The Neumann gap of a polyomino of 23 squares

· · · · A · · B · ·
· · · · C D E F G ·
· H I J K L · M N O
· · · P Q · · R · ·
S T U V · · · W · ·

With ∂ψ/∂n = 0 on the boundary of these 23 unit squares, the continuum −∇² has λ₁ = 0. Bound λ₂. Refine the bounds with high-order elements.

Bounds are rounded outwards (lower ones down, upper ones up). Widths come from the printed bounds.

Let m be the mean of ψ on a square. Over adjacent pairs, Σ(m − m′)² ≤ ∫|∇ψ|², and the variance within the squares is at most ∫|∇ψ|²/π². Adding the variances between and within them gives 1/λ₂ ≤ 1/a + 1/π², where a is the gap of the squares' graph Laplacian.

Dropping DL, MN and PQ leaves a tree. Join every pair of squares by its path. By Cauchy–Schwarz, 23/a is at most the largest total length of the paths through one link.

link | smaller side | sizes | each side's summed distances to it | total length
CD | BDEFGMNORW | 10, 13 | 30, 40 | 10×13 + 13×30 + 10×40 = 920
CK | HIJKLPQSTUV | 11, 12 | 28, 41 | 11×12 + 12×28 + 11×41 = 919
DE | BEFGMNORW | 9, 14 | 21, 53 | 9×14 + 14×21 + 9×53 = 897
EF | BFGMNORW | 8, 15 | 13, 67 | 8×15 + 15×13 + 8×67 = 851
JK | HIJPSTUV | 8, 15 | 18, 55 | 8×15 + 15×18 + 8×55 = 830
JP | PSTUV | 5, 18 | 10, 73 | 5×18 + 18×10 + 5×73 = 635
PV | STUV | 4, 19 | 6, 91 | 4×19 + 19×6 + 4×91 = 554
UV | STU | 3, 20 | 3, 110 | 3×20 + 20×3 + 3×110 = 450
FG | GNO | 3, 20 | 3, 89 | 3×20 + 20×3 + 3×89 = 387
FM | MRW | 3, 20 | 3, 89 | 3×20 + 20×3 + 3×89 = 387
TU | ST | 2, 21 | 1, 130 | 2×21 + 21×1 + 2×130 = 323
GN | NO | 2, 21 | 1, 109 | 2×21 + 21×1 + 2×109 = 281
MR | RW | 2, 21 | 1, 109 | 2×21 + 21×1 + 2×109 = 281
IJ | HI | 2, 21 | 1, 85 | 2×21 + 21×1 + 2×85 = 233
ST | S | 1, 22 | 0, 151 | 22 + 151 = 173
NO | O | 1, 22 | 0, 130 | 22 + 130 = 152
RW | W | 1, 22 | 0, 130 | 22 + 130 = 152
HI | H | 1, 22 | 0, 106 | 22 + 106 = 128
BF | B | 1, 22 | 0, 94 | 22 + 94 = 116
KL | L | 1, 22 | 0, 80 | 22 + 80 = 102
KQ | Q | 1, 22 | 0, 80 | 22 + 80 = 102
AC | A | 1, 22 | 0, 79 | 22 + 79 = 101

So a ≥ 1/40 and λ₂ ≥ 0.0249. The full Laplacian has the diagonal (1, 1, 3, 3, 2, 4, 2, 1, 2, 3, 4, 2, 3, 3, 1, 3, 2, 2, 1, 2, 2, 2, 1). With 0.0486 taken off it, the pivots are 0.951, 0.951, 1.90, 2.43, 1.54, 2.25, 1.51, 0.951, 0.900, 1.84, 2.73, 0.770, 2.33, 1.52, 0.295, 2.19, 0.341, 0.481, 0.951, 0.900, 0.841, −1.92, 6.2×10⁻⁵. Only V's is negative, so a > 0.0486 and λ₂ ≥ 0.0483. From above, try a bilinear ψ with these corner values:

  ·   ·   ·   ·   3   4   · −15 −15   ·   ·
  ·   ·   ·   ·   4   3  −4 −13 −16 −18   ·
  ·  14  13  12   7   4  −1 −14 −18 −19 −20
  ·  14  13  12  10   7   3 −20 −19 −20 −20
 23  22  20  16  13  10   · −22 −22   ·   ·
 23  22  20  17  16   ·   · −22 −22   ·   ·

Summed from A to W, ∫|∇ψ|² = (4 + 24 + 52 + 244 + 748 + 88 + 28 + 6 + 6 + 96 + 108 + 196 + 112 + 12 + 4 + 112 + 108 + 40 + 6 + 24 + 76 + 52 + 0)/6 = 1073/3, ∫ψ² = (442 + 7842 + 754 + 130 + 2674 + 8416 + 11356 + 6564 + 5628 + 3828 + 1818 + 478 + 11392 + 13002 + 14044 + 5908 + 3654 + 15520 + 18228 + 15888 + 12028 + 8674 + 17424)/36 = 46423/9 and ∫ψ = 0. Without its mean, ψ gives λ₂ ≤ 0.0694. On triangles of diameter h, Crouzeix–Raviart elements with Liu's correction, and conforming linear ones, give these lower and upper bounds:

h | edges | lower | upper | width/upper | time
1 | 159 | 0.0539 | 0.0694 | 22% | 9 ms
1/2 | 594 | 0.0576 | 0.0639 | 9.9% | 20 ms
1/4 | 2292 | 0.0593 | 0.0618 | 4.0% | 50 ms
1/8 | 9000 | 0.06004 | 0.06102 | 1.6% | 0.3 s (also bounding λ₃ to λ₆)

The finest mesh also proves λ₃ ≥ ρ = 0.179. For a normalized trial state u of energy Λ < ρ and a field σ with div σ = −Λu and σ·n = 0 on the walls, let η² = ∫|σ − ∇u|². Lehmann–Goerisch gives 1/λ₂ ≤ 1/Λ + ρη²/(Λ²(ρ − Λ)).

degree | triangles | η² | lower | upper Λ | width/upper | time
2 | 92 | 0.00197 | 0.0590 | 0.0619 | 4.7% | 20 ms
3 | 380, graded | 2.5×10⁻⁵ | 0.060497 | 0.0605357 | 0.064% | 40 ms
4 | 668, graded | 7.0×10⁻⁷ | 0.0605171 | 0.0605182 | 0.0018% | 0.2 s